Order of two Bloch levels at M in a square lattice with plane group p4mm

A particle in the infinite continuum has H = −∇² + V, with

V = 0.4 C₁ − 0.2 C₂ + 0.3 C₃
C₁ = cos x + cos y
C₂ = cos 2x + cos 2y
C₃ = cos 2x cos 2y

Lengths are in units of a/2π and energies of (2πħ/a)²/2m, for a square of side a. Reciprocal vectors G = (h, j) have integer entries, and |G|² = h² + j².

At Bloch vector k = (1/2, 1/2), sector A is even under (x, y) → (−x, y) and (y, x). Sector B is even under (y, x), and odd under (−y, −x). Bound their lowest levels, E_A and E_B, and Δ = E_B − E_A.

Bounds are rounded outwards (lower ones down, upper ones up), and each term in a sum's upper bound is rounded up. Percentages, and bounds on Δ for this V, come from the printed numbers.

Term by term V ≥ −(0.4×2 + 0.2×2 + 0.3×1) = −1.5, and subdividing the cell proves V ≥ v = −0.901.

Sector A has symmetrized waves of kinetic energy 0.5, 2.5, 4.5, …, of which six are needed.

function | kinetic energy t | mean square
f₁ = cos(x/2) cos(y/2) | 0.5 | 1/4
f₂ = cos(3x/2) cos(y/2) + cos(x/2) cos(3y/2) | 2.5 | 1/2
f₃ = cos(3x/2) cos(3y/2) | 4.5 | 1/4
f₄ = cos(5x/2) cos(y/2) + cos(x/2) cos(5y/2) | 6.5 | 1/2
f₅ = cos(5x/2) cos(3y/2) + cos(3x/2) cos(5y/2) | 8.5 | 1/2
f₆ = cos(5x/2) cos(5y/2) | 12.5 | 1/4

C₁f₁ = f₁ + (1/2) f₂
C₂f₁ = (1/2) f₂ + (1/2) f₄
C₃f₁ = (1/4) f₃ + (1/4) f₅ + (1/4) f₆
Vf₁ = 0.4 f₁ + 0.1 f₂ + 0.075 f₃ − 0.1 f₄ + 0.075 f₅ + 0.075 f₆

So f₁ has energy θ = 0.5 + 0.4 = 0.9, and squared couplings (after normalization) w₂ = 0.1²×2 = 0.02, w₃ = 0.075² = 0.005625, w₄ = 0.1²×2 = 0.02, w₅ = 0.075²×2 = 0.01125 and w₆ = 0.075² = 0.005625. Orthogonal to f₁, H ≥ t + v ≥ 2.5 − 0.901 = 1.599. By the Schur complement, any E below 1.599 with Σ w/(t + v − E) ≤ θ − E is a lower bound. At E = 0.864 the sum is 0.02/0.735 + 0.005625/2.735 + 0.02/4.735 + 0.01125/6.735 + 0.005625/10.735 ≤ 0.0273 + 0.0021 + 0.0043 + 0.0017 + 0.0006 = 0.0360, and θ − E = 0.036, so E_A ≥ 0.864. Temple's inequality, with variance Σw = 0.0625 and the second level at least 1.599, gives 0.9 − 0.0625/0.699 ≥ 0.810. V averages 0.275 in f₂, so f₁ + u f₂ has energy (0.9 + 0.4 u + 5.55 u²)/(1 + 2 u²), and u = −0.053 gives E_A ≤ 0.890.

Sector B starts at t = 0.5, 2.5, 2.5, …, of which seven are needed.

function | t | mean square
g₁ = sin(x/2 + y/2) | 0.5 | 1/2
g₂ = sin(3x/2 + y/2) + sin(x/2 + 3y/2) | 2.5 | 1
g₃ = sin(3x/2 − y/2) − sin(x/2 − 3y/2) | 2.5 | 1
g₄ = sin(3x/2 + 3y/2) | 4.5 | 1/2
g₅ = sin(5x/2 + y/2) + sin(x/2 + 5y/2) | 6.5 | 1
g₆ = sin(5x/2 − 3y/2) − sin(3x/2 − 5y/2) | 8.5 | 1
g₇ = sin(5x/2 + 5y/2) | 12.5 | 1/2

C₁g₁ = (1/2) g₂
C₂g₁ = −(1/2) g₃ + (1/2) g₅
C₃g₁ = −(1/4) g₄ + (1/4) g₆ + (1/4) g₇
Vg₁ = 0.2 g₂ + 0.1 g₃ − 0.075 g₄ − 0.1 g₅ + 0.075 g₆ + 0.075 g₇

Here θ = 0.5, and w₂ = 0.2²×2 = 0.08, w₃ = 0.1²×2 = 0.02, w₄ = 0.075² = 0.005625, w₅ = 0.1²×2 = 0.02, w₆ = 0.075²×2 = 0.01125 and w₇ = 0.075² = 0.005625. E must stay below 2.5 − 0.901 = 1.599. At E = 0.408 the sum is 0.1/1.191 + 0.005625/3.191 + 0.02/5.191 + 0.01125/7.191 + 0.005625/11.191 ≤ 0.0840 + 0.0018 + 0.0039 + 0.0016 + 0.0006 = 0.0919, and θ − E = 0.092, so E_B ≥ 0.408. Temple's inequality, with variance Σw = 0.1425, gives 0.5 − 0.1425/1.099 ≥ 0.370. V averages −0.075 in g₂, so g₁ + u g₂ has energy (0.5 + 0.8 u + 4.85 u²)/(1 + 2 u²), and u = −0.1 gives E_B ≤ 0.460.

So far −0.482 ≤ Δ ≤ −0.404, which already puts B lower. Now let P project on a sector's n functions of least kinetic energy, listed above or not. Ritz's upper bound ignores the rest. Schur's lower bound keeps the couplings to them, but lowers V to −0.901 among them. Aronszajn's lowers W = V + 0.901 ≥ 0 to WP(PWP)⁻¹PW, and also bounds the second level, which Temple's inequality needs.

sector | n | Ritz (upper) | Schur | Aronszajn | Temple | (upper − best lower)/splitting | time
A | 1 | 0.900 | 0.864 | 0.865 | 0.815 | 8.0% | 3 ms
A | 3 | 0.8883 | 0.8804 | 0.8806 | 0.8649 | 1.8% | 3 ms
A | 7 | 0.8817883 | 0.8817806 | 0.8817806 | 0.8817226 | 0.0018% | 3 ms
B | 1 | 0.500 | 0.408 | 0.416 | 0.370 | 19% | 3 ms
B | 3 | 0.454 | 0.442 | 0.443 | 0.422 | 2.5% | 3 ms
B | 8 | 0.44489 | 0.44438 | 0.44439 | 0.44172 | 0.11% | 3 ms
B | 19 | 0.44442024 | 0.44441966 | 0.44441967 | 0.44441229 | 0.00013% | 4 ms

Hence −0.43736863 ≤ Δ ≤ −0.43736036, and B is lower. Among all the levels at this k (uncertified), E_A is band 4 and E_B is shared by bands 2 and 3.

First-order perturbation theory gives Δ = −0.4. Second order gives 0.9 − 0.02/2 − 0.005625/4 − 0.02/6 − 0.01125/8 − 0.005625/12 ≈ 0.88339 for A, which is provably too high, by about 0.37% of |Δ|. For B it gives 0.5 − 0.1/2 − 0.005625/4 − 0.02/6 − 0.01125/8 − 0.005625/12 ≈ 0.44339, which is provably too low, by about 0.24% of |Δ|.

With λV in place of V, the two unrounded second-order sums predict Δ ≈ −0.4 λ − 0.04 λ².

λ | predicted | certified Δ
−1 | 0.360 | [0.357, 0.358]
0.25 | −0.103 | [−0.103, −0.102]
0.5 | −0.210 | [−0.210, −0.209]
1 | −0.440 | [−0.438, −0.437]
2 | −0.960 | [−0.939, −0.938]
4 | −2.24 | [−2.07, −2.06]